Zero-point isotope shift between ⁶⁹Ga¹³⁰Te and ⁷¹Ga¹³⁰Te

The ²Σ⁺ state of ⁶⁹Ga¹³⁰Te, not rotating and with electron spin ignored, is modelled in cm⁻¹ on the whole line by

H = −0.958324 d²/dx² + V, V = 15400y² + 600y³ + 700y⁴ − 300y⁵, y = 1 − e⁻ˣ < 1.

Here x = 1.6(r − 2.435) for a bond length r in Å, and the reduced mass 45.0323 u gives the kinetic coefficient K = 0.958324. V was fitted to B3LYP/def2-TZVPP energies from 2.24 to 2.73 Å (rms error 1 cm⁻¹ about its unrounded minimum) and made to keep a single well outside that range; the rounded numbers define H.

For ⁷¹Ga¹³⁰Te (reduced mass 45.8772 u) V is the same and K = 0.940675. With E(K) the lowest eigenvalue, bound Δ = E(0.958324) − E(0.940675), and the rms spread of r in ⁶⁹Ga¹³⁰Te. All claims are about this model, not about experiment.

Bounds, including derived ones and any figure marked "at least", are rounded outwards (lower ones down, upper ones up). Percentages of Δ come from the printed bounds, and ⟨V⟩ is the printed upper bound less the kinetic energy.

Sturm's theorem gives V ≥ 15298(y + 0.00011)² − 0.026, a Morse curve, so at each K used below

E(K) ≥ 1.00011√(15298K) − K/4 − 0.026.

This is 120.828 for ⁶⁹Ga¹³⁰Te and 119.712 for ⁷¹Ga¹³⁰Te. The state exp(−px − be⁻ˣ) has kinetic energy Kp/2. For ⁶⁹Ga¹³⁰Te, p = 126.33 and b = 126.8 give 60.532535 and ⟨V⟩ ≈ 60.752381, so E ≤ 121.284916, with energy variance 0.1211. For ⁷¹Ga¹³⁰Te, p = 127.53 and b = 128 give 59.982141 and ⟨V⟩ ≈ 60.182578, so E ≤ 120.164719, with energy variance 0.1180. From V ≥ 15300(y + 0.0002)² − 1, the next levels are at least 360.1 and 356.8. Temple's inequality subtracts 0.1211/238.82 and 0.1180/236.64, leaving the lower bounds 121.284408 and 120.164219.

Subtracting gives 0.66 ≤ Δ ≤ 1.58 with the Morse bound. But H is linear in K, so E(K) is concave, and the slope Δ/0.017649 lies between those of chords reaching a distance h further out on either side, to fictitious masses. Errors in E are then multiplied by 0.017649/h, while curvature costs more as h grows. With h = 0.1, the Morse formula gives E(1.058324) ≥ 126.964 and E(0.840675) ≥ 113.181, so

(126.964 − 121.284916)/0.1 ≤ Δ/0.017649 ≤ (120.164719 − 113.181)/0.1, or 1.00 ≤ Δ ≤ 1.24.

The table repeats this with three grades of bound on E, each also calculated at the fictitious masses. The last multiplies the trial state by a sextic in y (5 ms per mass), which gives [121.2847436, 121.2847437] and [120.1645513, 120.1645514] for the two real ones.

Δ from | Morse | Temple | Temple, 7 functions
subtraction | [0.66, 1.58] | [1.1196, 1.1207] | [1.1201922, 1.1201924]
h = 0.5 | [0.97, 1.35] | [0.99, 1.34] | [0.99, 1.34]
h = 0.1 | [1.00, 1.24] | [1.087, 1.158] | [1.087, 1.158]
h = 0.04 | [0.89, 1.34] | [1.103, 1.138] | [1.103, 1.138]
h = 0.009 | [0.2, 2.1] | [1.111, 1.130] | [1.112, 1.129]
h = 0.002 | [−3.0, 5.2] | [1.109, 1.131] | [1.114, 1.127]

With the Morse bound, chords at h = 0.1 narrow the width from 82% of Δ to 21%. With Temple's, subtraction (0.098% of Δ) beats the best chords (1.7%, at h = 0.009). With 7 functions, subtraction (1.8×10⁻⁵% of Δ) beats the best chords (1.2%, at h = 0.002). The table's best ends give 1.1201922 ≤ Δ ≤ 1.1201924 cm⁻¹. The harmonic rule √15400·(√0.958324 − √0.940675) = 1.123849 is too high by at least 0.0036; less the Morse term 0.017649/4 it is 1.119437, too low by at least 0.00075.

The slope dE/dK is ⟨−d²/dx²⟩. Chords to K = 0.958324 ± 0.001, with 11 functions, put it between 63.159 and 63.193, so Heisenberg's inequality gives Var x ≥ 1/(4·63.193). In the other direction, the sum rule Σₙ(Eₙ − E₀)|x₀ₙ|² = 0.958324 gives Var x ≤ 0.958324/(E₁ − E₀). From V ≥ 15300(y + 0.0004)² − 1, E₂ ≥ 598, and Lehmann's method with 10 functions proves E₁ − E₀ ≥ 241.285. Dividing by the scale 1.6 Å⁻¹, the rms spread of r in ⁶⁹Ga¹³⁰Te lies in [3.9311, 3.9389] pm. A grid solution has 3.9352 pm, with 0.37% of the sum rule beyond n = 1 (both uncertified). The harmonic value 3.92521 pm is too low by at least 0.0058 pm.

Gaps and ratios use the printed bounds unless stated. Intermediate decimals and uncertified values are each rounded from full precision, but the Morse term is subtracted from the harmonic rule as printed.